24 particles with the Yukawa repulsion exp(−2r)/r in a periodic 2D cell

24 identical classical particles lie in a periodic cell of area 24, which is a square. They and their images interact by v(r) = exp(−2r)/r. Enclose e₀, the least value of the energy per particle e.

Bounds, including those on the frustration, are rounded outwards (lower ones down, upper ones up). Gaps come from the printed bounds.

The edges are 4.899, 4.899, and the wave exp(2πik·x) with indices (n₁ n₂) has k² = q/24, where q = n₁² + n₂². Take Ewald's split v = s + w with s = ∫ exp(−τr²) exp(−1/τ) dτ/√(πτ) over τ > π, and let a hat denote the Fourier transform. Then e = b + ½ Σ s(r) + ½ Σ m ŵ(k). The first sum is over a particle's partners and images, averaged over particles, and the second over k ≠ 0, with m = |Σ exp(2πik·x)|²/576. The constant is b = [ŵ(0) − w(0)]/2 = 0.36505. Both sums are nonnegative, so e₀ ≥ 0.3650.

A Bravais lattice fits if its reciprocal basis has integer indices with determinant ±24. The best found are:
basis | q | first three r (partners) | ½ Σ s | ½ Σ m ŵ | e, at most
(1 5) (5 1) | 26, 26 | 1.041 (4), 1.155 (2), 1.732 (2) | 0.015991 | 0.013943 | 0.39499
(3 4) (3 −4) | 25, 25 | 1.021 (4), 1.225 (2), 1.633 (2) | 0.017282 | 0.014994 | 0.39733
(2 4) (4 −4) | 20, 32 | 0.913 (2), 1.155 (2), 1.225 (2) | 0.02277 | 0.01935 | 0.4072
(2 −4) (5 2) | 20, 29 | 0.913 (2), 1.099 (2), 1.369 (2) | 0.0234 | 0.0199 | 0.4084
None of 304 numerical descents beats the first.

Following Delsarte and Yudin, move a function g(x) = Σ g_k cos(2πk·x)/24 from the first sum to the second. Both stay nonnegative if g lies below s summed over images and g_k ≥ −ŵ(k), and the bound rises by [g₀ − g(0)]/2. Linear programs find g, and Taylor bounds on boxes prove the inequality. Gaps are relative to the 0.0299 between b and the upper bound. Unused waves have g_k = 0, so their ½ Σ m ŵ is dropped, which is listed for the best trial on the same scale. The relaxed (dual) optimum can give an unused wave an impossible m ≤ −0.002, and the first with k² < 5.5 is named.
q up to | waves | lower bound | gap | dropped | violated | seconds
8 | 24 | 0.3686 | 88% | 47% | m(3 0) = −0.48 | 0.09
16 | 48 | 0.3778 | 57% | 47% | m(4 1) = −0.21 | 0.2
26 | 88 | 0.3843 | 36% | 7.5% | m(6 0) = −0.13 | 0.3
53 | 176 | 0.39398 | 3.4% | under 0.1% | m(7 3) = −0.011 | 0.3
80 | 248 | 0.39429 | 2.3% | under 0.1% | m(9 0) = −0.085 | 0.4
117 | 372 | 0.39430 | 2.3% | under 0.1% | m(11 0) = −0.029 | 0.5
So 0.39430 ≤ e₀ ≤ 0.39499.

Some waves of the best certificate, with m averaged over those related by symmetry (uncertified; 0 means zero within the solvers' tolerance):
indices | number | q | k | ŵ | ŵ + g_k | m, relaxed | m, trial
(1 0) | 4 | 1 | 0.204 | 0.908 | 0.954 | 0 | 0
(1 1) | 4 | 2 | 0.289 | 0.655 | 0.692 | 0 | 0
(2 0) | 4 | 4 | 0.408 | 0.376 | 0.395 | 0 | 0
(3 0) | 4 | 9 | 0.612 | 0.121 | 0.115 | 0 | 0
(3 1) | 8 | 10 | 0.645 | 0.0990 | 0.0916 | 0 | 0
(3 2) | 8 | 13 | 0.736 | 0.0554 | 0.0446 | 0 | 0
(4 0) | 4 | 16 | 0.816 | 0.0320 | 0.0192 | 0 | 0
(4 1) | 8 | 17 | 0.842 | 0.0268 | 0.0147 | 0 | 0
(3 3) | 4 | 18 | 0.866 | 0.0225 | 0.0109 | 0 | 0
(4 2) | 8 | 20 | 0.913 | 0.0159 | 0.00571 | 0 | 0
(4 3) | 8 | 25 | 1.021 | 0.00689 | 0 | 0.091 | 0
(5 0) | 4 | 25 | 1.021 | 0.00689 | 0 | 0.030 | 0
(5 1) | 8 | 26 | 1.041 | 0.00585 | 0 | 0.26 | 0.50
(5 2) | 8 | 29 | 1.099 | 0.00360 | 0 | 0.22 | 0
(4 4) | 4 | 32 | 1.155 | 0.00224 | 0 | 0.30 | 0.50
(5 3) | 8 | 34 | 1.190 | 0.00163 | 0.00051 | 0 | 0
(6 0) | 4 | 36 | 1.225 | 0.00120 | 0 | 0.055 | 0
(6 1) | 8 | 37 | 1.242 | 0.00102 | 0.00032 | 0 | 0
(6 2) | 8 | 40 | 1.291 | 0.000646 | 0.00087 | 0 | 0
(5 4) | 8 | 41 | 1.307 | 0.000555 | 0.0015 | 0 | 0
(6 6) | 4 | 72 | 1.732 | 5.75×10⁻⁶ | 0.00025 | 0 | 0.50
Over all waves, and from unrounded values, the trial's ½ Σ (ŵ + g_k) m is 36% of the gap, with 36% from (6 6), and its pairs' s − g is the rest.

The infinite triangular crystal has e = 0.393543. This cell provably frustrates it, by between 0.00075 and 0.0015 per particle.